Raising a lower bound with T1 and T2 operators, a few at a time: 6 electrons in 6 orbitals of aminoacetonitrile with its C3–N4 bond stretched to 2.65 Å

Aminoacetonitrile (C₂H₄N₂, SMILES NCC#N, with its heavy atoms numbered from the left), with its C3–N4 bond stretched from 1.14 to 2.65 Å. Its heavy atoms lie in the xy plane. Bond lengths in Å: C2–C3 1.45. We keep 6 electrons in 6 atom-centred combinations of RHF/6-31G orbitals, and freeze the other 24. They are 1 = sp(C2→C3), 2 = sp(C3→C2), 3 = p(C3), 4 = p(N4), 5 = pz(N4), 6 = pz(C3).

Let a_p and b_p remove an up and a down electron from orbital p, and E_pq = a_p†a_q + b_p†b_q. Then H = Σ h_pq E_pq + ½ Σ (pq|rs) (E_pq E_rs − δ_qr E_ps) is defined by these rounded integrals, with h_pq = h_qp and (pq|rs) = (qp|rs) = (rs|pq). Any others are set to zero. That can drop small repulsion integrals. With that and the rounding, this H is only a model of the active space. Energies are in millihartree.
h11 = −1786, h22 = −2092, h33 = −1866, h44 = −2163, h55 = −2191, h66 = −1877, h12 = −543, h13 = 1, h14 = 12, h23 = 19, h24 = −5, h34 = 25, h56 = 2
(11|11) = 810, (11|22) = 510, (11|33) = 371, (11|44) = 149, (11|55) = 139, (11|66) = 387, (22|22) = 820, (22|33) = 588, (22|44) = 188, (22|55) = 181, (22|66) = 608, (33|33) = 569, (33|44) = 199, (33|55) = 193, (33|66) = 526, (44|44) = 638, (44|55) = 590, (44|66) = 195, (55|55) = 674, (55|66) = 191, (66|66) = 602
(12|12) = 16, (13|13) = 2, (16|16) = 2, (23|23) = 59, (26|26) = 61, (34|34) = 2, (36|36) = 29, (45|45) = 33
(11|12) = 25, (11|13) = −2, (11|14) = −2, (11|23) = −2, (11|34) = −9, (11|56) = −3, (22|12) = 30, (22|13) = −3, (22|23) = −3, (22|34) = −18, (22|56) = −7, (33|12) = 6, (33|13) = −2, (33|23) = −3, (33|34) = −14, (33|56) = −4, (44|12) = −3, (44|24) = 2, (44|34) = −12, (44|56) = −2, (55|12) = −3, (55|24) = 2, (55|34) = −11, (55|56) = −3, (66|12) = 5, (66|13) = −2, (66|34) = −14, (66|56) = −5
(13|23) = 3, (14|23) = 2, (23|24) = −3, (25|26) = −2

E₀ is the lowest energy of this finite-basis H for N↑ = 3 up and N↓ = 3 down electrons. Write u_p = a_p†a_p and d_p = b_p†b_p for the occupations. ⟨H⟩ is linear in the moments, the expectation values of normal-ordered products, which make up the reduced density matrices (RDMs). As H is real, we can take the state to be real, so that a product and its adjoint have the same moment. We also average every state over exchanging up and down, so that ⟨d1⟩ = ⟨u1⟩ and so on. Minimizing ⟨H⟩ over all values of the moments that meet a chosen set of necessary conditions is a semidefinite program, and gives a lower bound (the variational 2-RDM method, or bootstrap).

The N-representability conditions that we impose are:
- Sum rules: ⟨(N↑ − 3)X⟩ = ⟨(N↓ − 3)X⟩ = 0, where X is 1, a_p†a_q or b_p†b_q.
- The square O†O has ⟨O†O⟩ ≥ 0 for every real combination O of the operators in a chosen basis, so that their moment matrix ⟨A†B⟩ is positive semidefinite. It has a block for each way of changing N↑ and N↓, up to exchanging them: a†a (with b†b and 1), a†b, aa, ba, a†a†, a†b†, a and a†. Complete blocks give the P (pair), Q (hole pair) and G (particle–hole) conditions.

For a cubic operator O, the three-body terms cancel in the anticommutator {O†, O} = O†O + OO†, which we take as its square. So ⟨{O†, O}⟩ ≥ 0 is one more condition on the same moments (Erdahl). Cubic operators in the basis get blocks of their own, with entries ⟨{A†, B}⟩. The blocks are a†aa (with b†ba) and b†aa, which if complete give the T2 condition, and aaa and baa, which give T1.

This H is small enough to diagonalize, so we do that first. To make a trial state, we take the main kets of the exact lowest state, and optimize and round their amplitudes. This trial state, which we don't normalize, gives an upper bound. In its kets, pq creates the singlet pair a_p†b_q† + a_q†b_p†, and pp creates a_p†b_p†.
ψ = 500|12 34 55⟩ + 424|11 34 55⟩ + 416|22 34 55⟩ + 119|12 44 55⟩ + 118|22 44 55⟩ + 90|11 44 55⟩ + 86|12 44 56⟩ + 72|11 44 56⟩ + 72|22 44 56⟩ + 69|12 33 55⟩ + 62|11 33 55⟩ + 57|22 33 55⟩ + 29|14 23 55⟩ + 27|12 34 56⟩ + 24|11 34 56⟩ + 22|22 34 56⟩ − 19|34 55 66⟩ + 12|14 22 55⟩ − 11|11 24 55⟩ + 6|14 33 55⟩ + 5|15 26 44⟩ + 5|24 33 55⟩ − 5|33 44 55⟩ − 5|44 55 66⟩ + 4|11 44 66⟩ + 4|12 44 66⟩ − 4|13 22 55⟩ + 4|13 44 55⟩ + 4|23 44 55⟩ − 4|33 44 56⟩ + 3|11 23 55⟩ − 3|11 33 44⟩ + 3|11 36 45⟩ − 3|12 33 44⟩ + 3|12 36 45⟩ + 3|22 44 66⟩ + 2|22 36 45⟩ + |12 33 56⟩ − |12 55 66⟩
Its energy is U ≈ −8366.437, and its correlation energy, counted from the determinant of its most occupied natural orbitals, is 148. The orbitals hold 1.00, 0.99, 0.95, 1.05, 1.97 and 0.03 electrons, each rounded separately. By the gap we mean U minus the lower bound, and by a gain or loss a rise or fall of the lower bound. We also use E₀ to judge our progress and decide when to stop.

We start with every linear and quadratic operator in the basis. The bound is then −8369.49.

At each step we look for single operators or small groups that would rule out the current minimizer, and shortlist them, mainly by cheap estimates that use ψ. We try each candidate by solving again, and keep the one that raises the bound most per operator. Those that we show or work through are picked afterwards: the winner, and a sample that favours large gains and violations. Choices are made before rounding, and ties or very near ties are broken arbitrarily. Gains, losses and computed bounds follow from the rounded gaps, so a very small gain or loss shows as zero. Moments, matrix entries, weights and other diagnostics are each rounded from unrounded values, so they can disagree in the last digits, or show as zero when small. Numbers are computed in floating point unless they are called proved. Proved bounds are rounded outwards, and the windows between them come from the printed numbers, as do percentages. By the minimizer we mean the optimal moments, taken near their analytic centre if they aren't unique.

The dual solution is a certificate: it writes ⟨H⟩ as the bound plus nonnegative terms, such as weighted squares. A term's slack is its value in ψ, so the slacks add up to the gap and show where the bound, or ψ, falls short. In a tight certificate, an operator's square can therefore have a large weight only if the operator nearly annihilates ψ. A certificate's split into squares isn't unique, so squares that we quote in different places can come from different splits.

Step 1. The gap is 3.05. We try 13 candidates, and show 7.
Slack in each block or other part of the certificate, leaving out any that rounds to zero: a†a 1.58, a†b 0.41, aa 0.23, ba 0.48, a†b† 0.35.
Terms with most slack, taking at most one from each block: the square of a2†a3 + b2†b3 + 0.79 a1†a3 + 0.79 b1†b3 + … with weight 34 has 0.5; the square of a1†b1† + 0.77 a2†b2† + 0.76 a1†b2† + 0.76 a2†b1† + … with weight 186 has 0.24.
The off-diagonal moments that lower the minimizer's energy most, relative to ψ, are ⟨a2†b3†b2a3⟩ = −0.026 (−0.015 in ψ; coefficient 118 in ⟨H⟩, counting every term with this moment), ⟨a2†b2†b6a6⟩ = −0.017 (−0.009 in ψ; coefficient 122 in ⟨H⟩) and ⟨d2a3†a4⟩ = 0.103 (0.096 in ψ; coefficient −72 in ⟨H⟩).
Gains from some candidates: b1†a4a1 and b2†a4a2 → 0.16; a4a2a1 → 0.04; b3a2a1, b4a2a1 and b1a4a2 → 0.28; b3a2a1 and b2a3a1 → 0.21; b4a2a1 and b2a4a1 → 0.28; b4a2a1 and b1a4a2 → 0.28; b6a2a1 → 0.03.
A larger group can help where its members can't. So when progress is slow, we may also add many of a block's operators at once, and repeatedly drop those that the certificate needs least. Of the groups along the way that are small enough for one step (never over 14) and keep over 15% of the gain that the pruning starts with, we take the one that gains most per operator. Blocks that are hardly violated or lack fewer than four operators are left out. A dash means that the operators added gain too little to be worth pruning, or that pruning left no such group. In blocks a†aa, b†aa and baa the pruning starts from only 64 of the missing operators.
block | lowest eigenvalue if complete | missing operators | gain from all | group left by pruning | its gain | per operator
a†aa | −0.0054 | 306 | 2.97 | u1a3, u2a3, d1a3, b2†b3a2, d2a3 | 0.73 | 0.15
b†aa | −0.0035 | 90 | 1.72 | b2†a2a1, b3†a3a1 | 0.38 | 0.19
aaa | −0.00069 | 20 | 0.04 | – | – | –
baa | −0.0036 | 90 | 2.33 | b1a2a1, b3a2a1, b6a2a1, b2a3a1, b3a3a1, b6a6a1, b6a6a2 | 1.07 | 0.15
We keep b2†a2a1 and b3†a3a1.

In tables, O combines the new operators, and perhaps some already in the basis, so that its square has a negative average at the minimizer.

Steps 2 to 4, showing only what we keep:
step | gap | add | O | ⟨{O†, O}⟩ | in ψ | gain
2 | 2.667 | b6†a6a1 | b2†a2a1 − 0.2 b6†a6a1 − 0.05 b3†a3a1 | −0.00057 | 0.0011 | 0.176
3 | 2.491 | b1†a2a1 | b2†a2a1 + 0.4 b1†a2a1 − 0.06 b3†a3a1 | −0.00031 | 0.0010 | 0.161
4 | 2.330 | b3†a3a2 | b1†a2a1 + 0.9 b2†a2a1 − 0.06 b3†a3a2 − 0.05 b3†a3a1 | −0.00055 | 0.0014 | 0.101

Step 5. The gap is 2.229. We try 48 candidates, and show 7.
Slack by part: a†a 0.93, a†b 0.07, aa 0.02, ba 0.40, a†a† 0.01, a†b† 0.23, b†aa 0.57.
Terms with most slack: the square of b2†a2a1 + 0.39 b1†a2a1 − 0.06 b6†a6a1 − 0.06 b3†a3a1 + … with weight 700 has 0.6; the square of u2 + d2 + 0.42 u1 − 1.47 + … with weight 332 has 0.29; the square of a2†b2† + 0.97 a1†b1† + 0.85 a1†b2† + 0.85 a2†b1† + … with weight 202 has 0.18.
Off the diagonal, the energy is lowered most by ⟨a2†b3†b2a3⟩ = −0.024 (−0.015 in ψ; coefficient 118 in ⟨H⟩), ⟨a2†b2†b6a6⟩ = −0.016 (−0.009 in ψ; coefficient 122 in ⟨H⟩), ⟨d2a3†a4⟩ = 0.101 (0.096 in ψ; coefficient −72 in ⟨H⟩) and ⟨u2a3†a4⟩ = 0.102 (0.097 in ψ; coefficient −60 in ⟨H⟩).
Gains from some candidates: b1†a3a2 and b2†a3a1 → 0.015; b1†a6a5 → 0.003; b2†a3a2 → 0.057; b4†a4a3 → 0.051; a6a5a3 → 0.008; b3a2a1 and b2a3a1 → 0.005; b2a3a1, b1a4a1 and b2a4a2 → 0.053.
We again add many operators at once and prune them. In blocks a†aa, b†aa and baa the pruning starts from only 64 of the missing operators.
block | lowest eigenvalue if complete | missing operators | gain from all | group left by pruning | its gain | per operator
a†aa | −0.0042 | 306 | 2.149 | a2†a3a1, b1†b4a1, b1†b3a2, b1†b4a2, b1†b2a3, b2†b3a1, b3†b2a1, b3†b1a2 | 0.196 | 0.025
b†aa | −0.0033 | 85 | 0.901 | b1†a4a1, b1†a6a1, b1†a3a2, b1†a5a2, b1†a6a2, b2†a3a1, b2†a5a1, b2†a4a2, b3†a2a1, b3†a4a3, b4†a4a3, b6†a2a1, b6†a5a3, b6†a6a4 | 0.301 | 0.022
aaa | −0.00052 | 20 | 0.009 | – | – | –
baa | −0.0024 | 90 | 1.518 | b1a2a1, b2a3a1, b6a6a1, b6a6a2 | 0.308 | 0.077
We keep b1a2a1, b2a3a1, b6a6a1 and b6a6a2.

Steps 6 to 14, showing only what we keep:
step | gap | add | O | ⟨{O†, O}⟩ | in ψ | gain
6 | 1.921 | b3a3a1 | b1a2a1 + 0.13 b6a6a1 + 0.1 b3a3a1 + 0.1 b6a6a2 | −0.00016 | 0.00040 | 0.091
7 | 1.830 | b2a2a1 | b2a2a1 + 0.6 b1a2a1 − 0.05 b6a6a2 | −0.00038 | 0.00042 | 0.212
8 | 1.618 | b2a3a2 | b2a2a1 − 0.14 b6a6a2 − 0.12 b6a6a1 + 0.04 b2a3a2 | −0.00021 | 0.00022 | 0.154
9 | 1.464 | b1a4a1 | b1a2a1 + 0.13 b6a6a1 + 0.1 b6a6a2 + 0.05 b3a3a1 + 0.03 b2a3a1 − 0.03 b1a4a1 | −0.00013 | 0.00021 | 0.058
10 | 1.406 | b3a2a1, b1a3a2 | b3a2a1 + 0.8 b2a3a1 − 0.63 b1a3a2 | −0.0039 | 0.0024 | 0.098
11 | 1.308 | b2a4a2 | b1a4a1 − b2a4a2 + 0.8 b2a3a1 − 0.7 b1a3a2 | −0.0021 | 0.0014 | 0.057
12 | 1.251 | b1†a3a1, b2†a3a2 | b1†a3a1 + 0.94 b2†a3a2 | −0.0011 | 0.00030 | 0.115
13 | 1.136 | b3a4a1 | b2a2a1 − 0.22 b6a6a2 − 0.2 b6a6a1 − 0.02 b3a4a1 + 0.02 b2a3a2 | −0.00017 | 0.00035 | 0.046
14 | 1.090 | b4a2a1 | b4a2a1 − b1a4a1 + b2a4a2 | −0.0023 | 0.0022 | 0.037

Step 15. The gap is 1.053. We try 48 candidates, and show 4.
Slack by part: a†a 0.33, a†b 0.10, aa 0.04, ba 0.05, a†b† 0.05, b†aa 0.24, baa 0.24.
Gains from some candidates: b4†a3a2 → 0.025; b5†a6a2 → 0.007; b6a2a1, b2a6a1 and b1a6a2 → 0.042; b4a4a3 → 0.008.
We again add many operators at once and prune them. In blocks a†aa, b†aa and baa the pruning starts from only 64 of the missing operators.
block | lowest eigenvalue if complete | missing operators | gain from all | group left by pruning | its gain | per operator
a†aa | −0.0037 | 306 | 0.973 | a2†a3a1, b1†b3a1, b1†b3a2, b1†b4a2, b1†b2a3, b2†b3a1, b2†b4a2 | 0.222 | 0.032
b†aa | −0.0026 | 83 | 0.374 | b1†a4a1, b2†a4a2, b6†a5a3, b6†a6a4 | 0.067 | 0.017
aaa | −0.00042 | 20 | 0.004 | – | – | –
baa | −0.0021 | 77 | 0.415 | b1a5a1, b2a5a1, b1a6a1, b2a6a1, b2a5a2, b2a6a2 | 0.135 | 0.023
We keep a2†a3a1, b1†b3a1, b1†b3a2, b1†b4a2, b1†b2a3, b2†b3a1 and b2†b4a2.

Step 16. The gap is 0.831. We try 31 candidates, and show 6.
add | O | ⟨{O†, O}⟩ | in ψ | gain
a4†a2a1 | b1†b3a2 + b2†b3a1 + 0.7 a4†a2a1 + 0.06 a2†a3a1 + 0.06 b1†b2a3 − 0.04 b2†b4a2 | −0.00056 | 0.0013 | 0.003
b5†a6a4, b6†a6a3 | b1†a3a1 + 0.91 b6†a6a3 + 0.9 b2†a3a2 + 0.19 b5†a6a4 | −0.0030 | 0.0030 | 0.068
b6†a6a3 | b1†a3a1 + 0.94 b2†a3a2 + 0.1 b6†a6a3 − 0.02 b3†a3a1 | −0.00036 | 0.00033 | 0.043
b6a5a2 | b1a2a1 − 0.6 b2a2a1 + 0.38 b6a6a1 + 0.36 b6a6a2 − 0.2 b6a5a2 | −0.00030 | 0.00086 | 0.021
b3a4a3 | b3a2a1 − b3a4a3 + 0.5 b2a3a1 − 0.41 b1a3a2 − 0.04 b3a4a1 | −0.00041 | 0.00065 | 0.006
b1a6a5 | b1a6a5 − 0.9 b1a2a1 − 0.3 b6a6a1 − 0.26 b6a6a2 | −0.00084 | 0.00064 | 0.010
We keep b6†a6a3, which takes two electrons from p(C3) and pz(C3) and puts one into pz(C3).

Step 17. The gap is 0.788. We try 31 candidates, and show 5.
Slack by part: a†a 0.30, a†b 0.07, aa 0.03, ba 0.05, a†b† 0.07, a†aa 0.11, b†aa 0.04, baa 0.12.
Terms with most slack: the square of u2 + d2 + 0.9 u6 − 2.67 + … with weight 345 has 0.16; the square of b2†b3a1 + 0.99 b1†b3a2 + 0.06 b1†b2a3 + 0.06 a2†a3a1 + … with weight 232 has 0.11; the square of b1a2a1 + 0.17 b6a6a1 + 0.14 b6a6a2 + 0.05 b3a3a1 + … with weight 638 has 0.07.
Gains from some candidates: u2a1 → 0.019; u4a1 → 0.024; d5a1 → 0.020; b5†a6a4 → 0.025; b4a4a3 → 0.004.
We again add many operators at once and prune them. In blocks a†aa, b†aa and baa the pruning starts from only 64 of the missing operators.
block | lowest eigenvalue if complete | missing operators | gain from all | group left by pruning | its gain | per operator
a†aa | −0.0037 | 299 | 0.708 | u1a2, u3a2 | 0.039 | 0.020
b†aa | −0.0020 | 82 | 0.220 | b6†a5a3, b6†a6a4 | 0.024 | 0.012
aaa | −0.00069 | 20 | 0.006 | – | – | –
baa | −0.0026 | 77 | 0.226 | b6a2a1, b2a5a1, b1a6a1, b2a6a1, b1a4a2, b3a4a2, b2a5a2, b1a6a2, b2a6a2, b2a4a3 | 0.099 | 0.010
We keep b5†a6a4, which takes two electrons from p(N4) and pz(C3) and puts one into pz(N4).

Step 18. The gap is 0.763. We try 30 candidates, and show 7.
The minimizer has ⟨a1†b1†b4a3⟩ = 0.0046 (0.0013 in ψ; coefficient 0 in ⟨H⟩) and ⟨u1u4⟩ = 0.2719 (0.2694 in ψ). For A = a4†a2a1, B = b1†b3a2, C = b2†b3a1 and D = b1†b2a3,
⟨{A†, A}⟩ = ⟨u4⟩ + ⟨u1u2⟩ − ⟨u1u4⟩ − ⟨u2u4⟩ = 0.00183
⟨{A†, B}⟩ = −⟨a1†b1†b4a3⟩ = −0.00456, ⟨{B†, B}⟩ = ⟨u1⟩ − ⟨u1u3⟩ − ⟨u1d2⟩ + ⟨u2d3⟩ = 0.21202
⟨{A†, C}⟩ = ⟨a2†b2†b4a3⟩ = 0.00229, ⟨{B†, C}⟩ = −⟨a1†b1†b2a2⟩ = −0.21289, ⟨{C†, C}⟩ = ⟨u2⟩ − ⟨u1d2⟩ + ⟨u1d3⟩ − ⟨u2u3⟩ = 0.21663
⟨{A†, D}⟩ = 0, ⟨{B†, D}⟩ = ⟨a2†b3†b2a3⟩ = −0.0163, ⟨{C†, D}⟩ = 0, ⟨{D†, D}⟩ = ⟨u1⟩ − ⟨u1u2⟩ − ⟨u1d3⟩ + ⟨u2d3⟩ = 0.48
So O = A + 0.87B + 0.84C + 0.03D has ⟨{O†, O}⟩ = −0.00050, against 0.0030 in ψ.
Adding a4†a2a1 gains 0.003.
Other candidates:
add | O | ⟨{O†, O}⟩ | in ψ | gain
u4a1 | (no short one found with round coefficients and a sizeable violation) | – | – | 0.023
a6a5a1, a6a5a2 | a6a5a1 − a6a5a2 | −0.0013 | 0.00006 | 0.003
b2a4a1 | b2a2a1 − 0.5 b1a2a1 − 0.21 b6a6a2 − 0.2 b6a6a1 + 0.03 b2a3a2 − 0.02 b2a4a1 | −0.000064 | 0.00016 | 0.018
b1a4a2 | b2a2a1 − 0.5 b1a2a1 − 0.21 b6a6a2 − 0.2 b6a6a1 + 0.03 b2a3a2 − 0.02 b1a4a2 | −0.000071 | 0.00016 | 0.019
b1a4a3 | b1a2a1 − 0.4 b1a4a3 + 0.13 b6a6a1 + 0.1 b6a6a2 + 0.03 b1a3a2 − 0.03 b2a4a2 | −0.00020 | 0.00024 | 0.008
b4a4a3 | b4a4a3 − 0.7 b1a4a1 + 0.65 b2a4a2 | −0.0021 | 0.00080 | 0.005
We keep u4a1, which takes two electrons from sp(C2→C3) and p(N4) and puts one into p(N4).

Step 19. The gap is 0.740. We try 48 candidates, and show 7.
The minimizer has ⟨u6⟩ = 0.023 (0.017 in ψ). For A = b2a6a5, B = b2a2a1, C = b6a6a2 and D = b6a6a1,
⟨{A†, A}⟩ = 1 − ⟨u2⟩ − ⟨u5⟩ − ⟨u6⟩ + ⟨u2d5⟩ + ⟨u2d6⟩ + ⟨u5u6⟩ = 0.00015
⟨{A†, B}⟩ = ⟨a1†a2†a6a5⟩ = 0.000173, ⟨{B†, B}⟩ = 1 − ⟨u1⟩ − 2⟨u2⟩ + ⟨u1u2⟩ + ⟨u1d2⟩ + ⟨u2d2⟩ = 0.00070
⟨{A†, C}⟩ = ⟨a2†b5†b2a6⟩ = −0.00189, ⟨{B†, C}⟩ = −⟨a1†b2†b6a6⟩ = 0.01259, ⟨{C†, C}⟩ = 1 − ⟨u2⟩ − 2⟨u6⟩ + ⟨u2u6⟩ + ⟨u2d6⟩ + ⟨u6d6⟩ = 0.4796
⟨{A†, D}⟩ = ⟨a1†b6†b2a5⟩ = 0.00156, ⟨{B†, D}⟩ = ⟨a2†b2†b6a6⟩ = −0.01107, ⟨{C†, D}⟩ = −⟨a1†a2⟩ + ⟨u6a1†a2⟩ + ⟨d6a1†a2⟩ = −0.4723, ⟨{D†, D}⟩ = 1 − ⟨u1⟩ − 2⟨u6⟩ + ⟨u1u6⟩ + ⟨u1d6⟩ + ⟨u6d6⟩ = 0.4758
So O = A − 0.9B + 0.16C + 0.13D has ⟨{O†, O}⟩ = −0.00016, against 0.00028 in ψ.
Adding b2a6a5 gains 0.003.
Other candidates:
add | O | ⟨{O†, O}⟩ | in ψ | gain
a4†a2a1 | b1†b3a2 + b2†b3a1 + 0.9 a4†a2a1 + 0.06 a2†a3a1 + 0.06 b1†b2a3 | −0.0011 | 0.0020 | 0.003
b1†a3a2, b2†a3a1 | b1†a3a1 + 0.94 b2†a3a2 + 0.75 b1†a3a2 + 0.74 b2†a3a1 | −0.00091 | 0.00066 | 0.001
b2†a4a1, b2†a4a3 | b2†a2a1 − b2†a4a3 − 0.05 b2†a4a1 + 0.04 b2†a3a2 − 0.03 b3†a3a1 | −0.00049 | 0.00056 | 0.011
a6a5a1, a6a5a2 | a6a5a1 − a6a5a2 | −0.0012 | 0.00006 | 0.003
b1a4a2 | b2a2a1 − 0.4 b1a2a1 − 0.21 b6a6a2 − 0.2 b6a6a1 + 0.03 b2a3a2 − 0.02 b1a4a2 | −0.000064 | 0.00015 | 0.019
b4a4a3 | b4a4a3 − 0.65 b1a4a1 + 0.6 b2a4a2 | −0.0017 | 0.00074 | 0.005
We keep b1a4a2, which takes three electrons from sp(C2→C3), sp(C3→C2) and p(N4).

Step 20. The gap is 0.721. We try 48 candidates, and show 8.
The minimizer has ⟨u6⟩ = 0.023 (0.017 in ψ) and ⟨u6a1†a2⟩ = 0.0105 (0.0080 in ψ; coefficient 20 in ⟨H⟩). For A = a6a5a1 and B = a6a5a2,
⟨{A†, A}⟩ = 1 − ⟨u1⟩ − ⟨u5⟩ − ⟨u6⟩ + ⟨u1u5⟩ + ⟨u1u6⟩ + ⟨u5u6⟩ = 0.0003
⟨{A†, B}⟩ = −⟨a1†a2⟩ + ⟨u5a1†a2⟩ + ⟨u6a1†a2⟩ = 0.0011, ⟨{B†, B}⟩ = 1 − ⟨u2⟩ − ⟨u5⟩ − ⟨u6⟩ + ⟨u2u5⟩ + ⟨u2u6⟩ + ⟨u5u6⟩ = 0.0003
So O = A − B has ⟨{O†, O}⟩ = −0.0016, against 0.00006 in ψ.
Adding a6a5a1 and a6a5a2 gains 0.004, though neither helps alone.
Other candidates:
add | O | ⟨{O†, O}⟩ | in ψ | gain
d3a2 | (no short one found with round coefficients and a sizeable violation) | – | – | 0.017
b1†a4a2, b2†a4a3 | b2†a2a1 − b2†a4a3 + 0.05 b1†a4a2 + 0.04 b2†a3a2 − 0.03 b3†a3a1 | −0.00056 | 0.00055 | 0.012
a4a3a1, a4a3a2 | a4a3a1 + a4a3a2 | −0.0015 | 0.00006 | 0.004
b3a3a2 | b3a2a1 + 0.7 b2a3a1 − 0.59 b1a3a2 + 0.12 b3a3a2 − 0.04 b3a4a1 − 0.03 b1a4a1 | −0.000092 | 0.00075 | 0.015
b2a4a3 | b2a2a1 − 0.4 b2a4a3 − 0.14 b6a6a2 − 0.12 b6a6a1 + 0.04 b2a3a2 − 0.03 b1a4a2 | −0.00024 | 0.00023 | 0.017
b4a4a3 | b4a4a3 − 0.65 b1a4a1 + 0.6 b2a4a2 | −0.0016 | 0.00074 | 0.004
b2a6a5 | b2a6a5 − 0.9 b2a2a1 + 0.16 b6a6a2 + 0.13 b6a6a1 − 0.02 b2a3a2 | −0.00030 | 0.00022 | 0.003
We keep d3a2, which takes two electrons from sp(C3→C2) and p(C3) and puts one into p(C3). The new certificate has d3a2 in the square of b2†b3a1 + 0.99 b1†b3a2 + 0.06 b1†b2a3 − 0.012 d3a2 + …, with weight 240.

Step 21. The gap is 0.704. We try 48 candidates, and show 6.
The minimizer has ⟨u5d6⟩ = 0.023 (0.017 in ψ). For A = b6†a6a5, B = b1†a5a2 and C = b2†a5a2,
⟨{A†, A}⟩ = ⟨u6⟩ + ⟨u5u6⟩ − ⟨u5d6⟩ − ⟨u6d6⟩ = −0.00022
⟨{A†, B}⟩ = ⟨a1†b6†b2a6⟩ = 0.0001, ⟨{B†, B}⟩ = ⟨u1⟩ − ⟨u1d2⟩ − ⟨u1d5⟩ + ⟨u2u5⟩ = 0.212
⟨{A†, C}⟩ = ⟨a2†b6†b2a6⟩ = −0.0018, ⟨{B†, C}⟩ = ⟨a1†a2⟩ − ⟨d2a1†a2⟩ − ⟨d5a1†a2⟩ = −0.236, ⟨{C†, C}⟩ = ⟨u2⟩ + ⟨u2u5⟩ − ⟨u2d2⟩ − ⟨u2d5⟩ = 0.285
So O = A + 0.1B + 0.1C has ⟨{O†, O}⟩ = −0.00031, against 0.00020 in ψ.
Adding b1†a5a2, b2†a5a2 and b6†a6a5 gains 0.006, and separately they gain 0.000, 0.000 and 0.003.
Other candidates:
add | O | ⟨{O†, O}⟩ | in ψ | gain
b3†a2a1, b3†a4a3 | b3†a2a1 − 0.4 b3†a4a3 + 0.02 b3†a3a2 | −0.00012 | 0.00037 | 0.011
a4a3a1, a4a3a2 | a4a3a1 + a4a3a2 | −0.0015 | 0.00006 | 0.003
b3a3a2 | b3a2a1 + 0.72 b2a3a1 − 0.61 b1a3a2 + 0.12 b3a3a2 − 0.04 b3a4a1 − 0.03 b1a4a1 | −0.000094 | 0.00076 | 0.015
b2a4a3 | b2a2a1 − 0.4 b2a4a3 − 0.14 b6a6a2 − 0.12 b6a6a1 + 0.04 b2a3a2 − 0.03 b1a4a2 | −0.00026 | 0.00023 | 0.016
b4a4a3 | b4a4a3 − 0.65 b1a4a1 + 0.6 b2a4a2 | −0.0016 | 0.00074 | 0.004
We keep b2a4a3, which takes three electrons from sp(C3→C2), p(C3) and p(N4). The new certificate has b2a4a3 in the square of b1a2a1 + 0.16 b6a6a1 + 0.13 b6a6a2 + 0.12 b2a4a3 + …, with weight 631.

Step 22. The gap is 0.688. We try 48 candidates, and show 6.
The minimizer has ⟨u4⟩ = 0.528 (0.523 in ψ) and ⟨u3d4⟩ = 0.461 (0.467 in ψ). For A = b4a4a3, B = b1a4a1 and C = b2a4a2,
⟨{A†, A}⟩ = 1 − ⟨u3⟩ − 2⟨u4⟩ + ⟨u3u4⟩ + ⟨u3d4⟩ + ⟨u4d4⟩ = 0.0003
⟨{A†, B}⟩ = ⟨a1†b1†b4a3⟩ = 0.0035, ⟨{B†, B}⟩ = 1 − 2⟨u1⟩ − ⟨u4⟩ + ⟨u1u4⟩ + ⟨u1d1⟩ + ⟨u1d4⟩ = 0.2112
⟨{A†, C}⟩ = ⟨a2†b2†b4a3⟩ = 0.0020, ⟨{B†, C}⟩ = ⟨a1†b1†b2a2⟩ = 0.2129, ⟨{C†, C}⟩ = 1 − 2⟨u2⟩ − ⟨u4⟩ + ⟨u2u4⟩ + ⟨u2d2⟩ + ⟨u2d4⟩ = 0.2158
So O = A − 0.6B + 0.6C has ⟨{O†, O}⟩ = −0.0011, against 0.00042 in ψ.
Adding b4a4a3 gains 0.003.
Other candidates:
add | O | ⟨{O†, O}⟩ | in ψ | gain
b4†b3a1 | (no short one found with round coefficients and a sizeable violation) | – | – | 0.015
a4a3a1, a4a3a2 | a4a3a1 + a4a3a2 | −0.0014 | 0.00006 | 0.003
b1a3a1 | b3a2a1 + 0.6 b1a3a1 − 0.6 b2a3a2 + 0.05 b2a3a1 | −0.00063 | 0.00056 | 0.003
b3a3a2 | b3a2a1 + 0.73 b2a3a1 − 0.62 b1a3a2 + 0.12 b3a3a2 − 0.04 b3a4a1 − 0.03 b1a4a1 | −0.000063 | 0.00077 | 0.013
b6a5a2 | b2a2a1 − 0.9 b1a2a1 − 0.3 b6a6a1 − 0.29 b6a6a2 + 0.13 b6a5a2 + 0.02 b2a3a2 | −0.000061 | 0.00040 | 0.013
We keep b4†b3a1, which takes two electrons from sp(C2→C3) and p(C3) and puts one into p(N4).

Step 23. The gap is 0.673. We try 48 candidates, and show 6.
The minimizer has ⟨u2d3⟩ = 0.2253 (0.2284 in ψ) and ⟨u1d3⟩ = 0.2468 (0.2485 in ψ). For A = b3a2a1, B = b1a3a1, C = b2a3a2 and D = b1a3a2,
⟨{A†, A}⟩ = 1 − ⟨u1⟩ − ⟨u2⟩ − ⟨u3⟩ + ⟨u1u2⟩ + ⟨u1d3⟩ + ⟨u2d3⟩ = 0.00146
⟨{A†, B}⟩ = ⟨a1†b3†b2a3⟩ = −0.00081, ⟨{B†, B}⟩ = 1 − 2⟨u1⟩ − ⟨u3⟩ + ⟨u1u3⟩ + ⟨u1d1⟩ + ⟨u1d3⟩ = 0.2159
⟨{A†, C}⟩ = −⟨a1†b3†b2a3⟩ = 0.00081, ⟨{B†, C}⟩ = ⟨a1†b1†b2a2⟩ = 0.21287, ⟨{C†, C}⟩ = 1 − 2⟨u2⟩ − ⟨u3⟩ + ⟨u2u3⟩ + ⟨u2d2⟩ + ⟨u2d3⟩ = 0.2113
⟨{A†, D}⟩ = −⟨a1†b3†b1a3⟩ = −0.0168, ⟨{B†, D}⟩ = −⟨a1†a2⟩ + ⟨d1a1†a2⟩ + ⟨u3a1†a2⟩ = −0.0124, ⟨{C†, D}⟩ = −⟨a1†a2⟩ + ⟨d2a1†a2⟩ + ⟨d3a1†a2⟩ = −0.0149, ⟨{D†, D}⟩ = 1 − ⟨u1⟩ − ⟨u2⟩ − ⟨u3⟩ + ⟨u1d2⟩ + ⟨u1d3⟩ + ⟨u2u3⟩ = 0.30
So O = A + 0.64B − 0.64C + 0.05D has ⟨{O†, O}⟩ = −0.00079, against 0.00060 in ψ.
Adding b1a3a1 gains 0.003.
Other candidates:
add | O | ⟨{O†, O}⟩ | in ψ | gain
a6a5a1, a6a5a2 | a6a5a1 − a6a5a2 | −0.0012 | 0.00006 | 0.003
b6a5a2 | b2a2a1 − 0.9 b1a2a1 − 0.29 b6a6a1 − 0.28 b6a6a2 + 0.1 b6a5a2 + 0.02 b2a3a2 | −0.000064 | 0.00033 | 0.013
b5a6a2, b1a6a5, b2a6a5 | b2a6a5 − 0.9 b1a6a5 − 0.1 b5a6a2 | −0.0012 | 0.00018 | 0.016
b4a4a3 | b4a4a3 − 0.6 b1a4a1 + 0.6 b2a4a2 | −0.00083 | 0.00042 | 0.002
b4a4a3, b5a5a3, b5a6a4 | b4a4a3 − 0.7 b1a4a1 + 0.7 b2a4a2 + 0.6 b5a6a4 − 0.1 b5a5a3 | −0.0021 | 0.0010 | 0.010
We keep b6a5a2, which takes three electrons from sp(C3→C2), pz(N4) and pz(C3). Since b6a5a2 takes an electron from the nearly empty pz(C3), and its adjoint puts an electron into the nearly full pz(N4), both nearly annihilate ψ, and its square averages to only 0.016 there. The new certificate has b6a5a2 in the square of b1a2a1 − 0.74 b2a2a1 + 0.25 b6a6a1 + 0.24 b6a6a2 − 0.03 b6a5a2 + …, with weight 233, and its cross terms with b6a5a2 supply 2.9 of the coefficient 8 of ⟨a5†a6⟩ in ⟨H⟩.

Step 24. The gap is 0.660. We try 48 candidates, and show 5.
add | O | ⟨{O†, O}⟩ | in ψ | gain
a6a5a1, a6a5a2 | a6a5a1 − a6a5a2 | −0.00069 | 0.000061 | 0.001
a6a5a2, a6a5a3 | a6a5a3 + 0.3 a6a5a2 | −0.000072 | 0.00022 | 0.001
b1a3a1 | b3a2a1 − 0.65 b2a3a2 + 0.64 b1a3a1 + 0.05 b1a3a2 | −0.0010 | 0.00062 | 0.004
b3a3a2 | (no short one found with round coefficients and a sizeable violation) | – | – | 0.011
b4a4a3 | b4a4a3 − 0.6 b1a4a1 + 0.6 b2a4a2 | −0.0011 | 0.00042 | 0.003
We keep b3a3a2, which takes three electrons from sp(C3→C2) and p(C3). The new certificate has b3a3a2 in the square of b2a2a1 − 0.34 b1a2a1 − 0.19 b6a6a2 − 0.13 b3a2a1 − 0.07 b3a3a2 + …, with weight 220, and its cross terms with b3a3a2 supply −3.9 of the coefficient −12 of ⟨u2a1†a3⟩ in ⟨H⟩.

Step 25. The gap is 0.649. We try 48 candidates, and show 5.
add | O | ⟨{O†, O}⟩ | in ψ | gain
b1†a4a2 | (no short one found with round coefficients and a sizeable violation) | – | – | 0.009
a6a5a1, a4a3a2, a6a5a2 | a6a5a2 − 0.9 a6a5a1 − 0.3 a4a3a2 | −0.00080 | 0.000047 | 0.002
a6a5a1, a6a5a2 | a6a5a1 − a6a5a2 | −0.00076 | 0.000061 | 0.001
b1a3a1 | b3a2a1 − 0.65 b2a3a2 + 0.64 b1a3a1 + 0.05 b1a3a2 | −0.0012 | 0.00062 | 0.006
b2a4a1 | b1a4a2 + 0.96 b2a4a2 − 0.95 b1a4a1 − 0.93 b2a4a1 − 0.05 b2a3a1 | −0.0015 | 0.0013 | 0.002
We keep b1†a4a2, which takes two electrons from sp(C3→C2) and p(N4) and puts one into sp(C2→C3).

Step 26. The gap is 0.640. We try 47 candidates, and show 6.
add | O | ⟨{O†, O}⟩ | in ψ | gain
d4a2 | (no short one found with round coefficients and a sizeable violation) | – | – | 0.009
b1†a4a1, b1†a3a2, b2†a3a1 | b1†a3a1 + b1†a3a2 + b2†a3a1 + 0.9 b2†a3a2 + 0.05 b1†a4a1 | −0.0026 | 0.0011 | 0.016
a6a5a1, a6a5a2 | a6a5a1 − a6a5a2 | −0.00090 | 0.000061 | 0.002
b1a3a1 | b3a2a1 + 0.65 b1a3a1 − 0.65 b2a3a2 + 0.05 b1a3a2 | −0.0014 | 0.00061 | 0.006
b2a4a1 | b1a4a2 + 0.96 b2a4a2 − 0.95 b1a4a1 − 0.94 b2a4a1 − 0.05 b2a3a1 | −0.0016 | 0.0013 | 0.002
b4a4a3 | b4a4a3 − 0.66 b2a4a2 + 0.64 b1a4a1 + 0.3 b2a4a3 − 0.1 b3a3a2 + 0.03 b1a3a2 | −0.00041 | 0.00053 | 0.003
We keep d4a2, which takes two electrons from sp(C3→C2) and p(N4) and puts one into p(N4).

At steps 4, 9, 14 and 20 we also tried adding many operators at once and pruning them, but got no better small group. With 38 operators added, the bound is −8367.068 and the gap is 0.631. We stop here, after trying one more step and undoing it, because its best candidate, b1†a4a1, b1†a3a2, b2†a3a1, b2†a4a2, b3†a4a3, b6†a5a3 and b6†a6a4, found by adding many operators at once and pruning them, would gain 0.055, which is only 0.0079 per operator.

Gains from completing one block: a†aa → 0.551; b†aa → 0.141; aaa → 0.004; baa → 0.122.
Completing every cubic block would leave a gap of 0.080.

To see which of the first 18 choices still matter, we take each out of the final basis in turn:
operators | gain when added | loss if removed now
b2†a2a1, b3†a3a1 | 0.38 | 0.047
b6†a6a1 | 0.176 | 0.000
b1†a2a1 | 0.161 | 0.001
b3†a3a2 | 0.101 | 0.006
b1a2a1, b2a3a1, b6a6a1, b6a6a2 | 0.308 | 0.636
b3a3a1 | 0.091 | 0.066
b2a2a1 | 0.212 | 0.174
b2a3a2 | 0.154 | 0.078
b1a4a1 | 0.058 | 0.032
b3a2a1, b1a3a2 | 0.098 | 0.126
b2a4a2 | 0.057 | 0.037
b1†a3a1, b2†a3a2 | 0.115 | 0.363
b3a4a1 | 0.046 | 0.008
b4a2a1 | 0.037 | 0.016
a2†a3a1, b1†b3a1, b1†b3a2, b1†b4a2, b1†b2a3, b2†b3a1, b2†b4a2 | 0.222 | 0.314
b6†a6a3 | 0.043 | 0.055
b5†a6a4 | 0.025 | 0.018
u4a1 | 0.023 | 0.028

Call an orbital full if it holds over 1.5 electrons in ψ, empty if under 0.5, and otherwise half-full. This is what the bound loses when a whole class of operators is taken out of the basis, leaving aside the constant and any linear operators:
takes electrons from | puts them into | operators | loss
half-full, half-full | half-full | 18 | 0.708
empty, half-full | full | 1 | 0.018
empty, half-full | empty | 2 | 0.055
half-full, half-full, half-full | – | 14 | 0.750
empty, empty, half-full | – | 2 | 0.568
empty, full, half-full | – | 1 | 0.011

The sum-of-squares certificate for the conditions that we chose, rounded to rational numbers and verified in exact arithmetic, proves E₀ ≥ −8367.068. These are some of its main squares:
weight | operator | slack
487 | d2 + 0.83 u2 + 0.66 u6 − 1.91 + … | 0.11
744 | b1a2a1 + 0.19 b2a2a1 + 0.13 b6a6a1 + 0.1 b6a6a2 + … | 0.04
290 | b2a2a1 − 0.15 b6a6a2 − 0.13 b6a6a1 − 0.06 b2a4a3 + … | 0.02
255 | b1†a3a1 + 0.94 b2†a3a2 + 0.08 b6†a6a3 − 0.04 b1†a2a1 + … | 0.03
246 | b2†b3a1 + 0.99 b1†b3a2 + 0.06 a2†a3a1 + 0.06 b1†b2a3 + … | 0.08
22 | b3a2a1 + 0.8 b2a3a1 − 0.67 b1a3a2 − 0.39 b2a4a2 + … | 0.02
To see why b1†a3a1 and b2†a3a2 go together, note that (b1†a3a1)†|12 34 55⟩ = −(b2†a3a2)†|12 34 55⟩ and (b1†a3a1)†|14 23 55⟩ = (b2†a3a2)†|12 34 55⟩. In ψ, |12 34 55⟩ and |14 23 55⟩ have amplitudes 500 and 29, so they cancel in the adjoint of b1†a3a1 + 0.94 b2†a3a2. Its square averages to 0.0003 in ψ, against 0.27 for b1†a3a1 alone.
Note that (b1†b3a2)†|11 34 55⟩ = −(b2†b3a1)†|22 34 55⟩. These kets have amplitudes 424 and 416 in ψ, so they cancel in the adjoint of b1†b3a2 + b2†b3a1. Its square averages to 0.0027 in ψ, against 0.21 for b1†b3a2 alone.
Note that (b2a3a1)†|12 34 55⟩ = (b1a3a2)†|12 34 55⟩ and (b2a3a1)†|14 23 55⟩ = −(b1a3a2)†|12 34 55⟩. In ψ, |12 34 55⟩ and |14 23 55⟩ have amplitudes 500 and 29, so they cancel in the adjoint of b2a3a1 − 0.94 b1a3a2. Its square averages to 0.0005 in ψ, against 0.27 for b2a3a1 alone.

With the trial state, we have proved −8367.068 ≤ E₀ ≤ −8366.436, a window of 0.632, or 0.43% of ψ's correlation energy. Our earlier diagonalization gave E₀ ≈ −8366.503, so the lower bound is off by 0.565 and the upper by 0.067.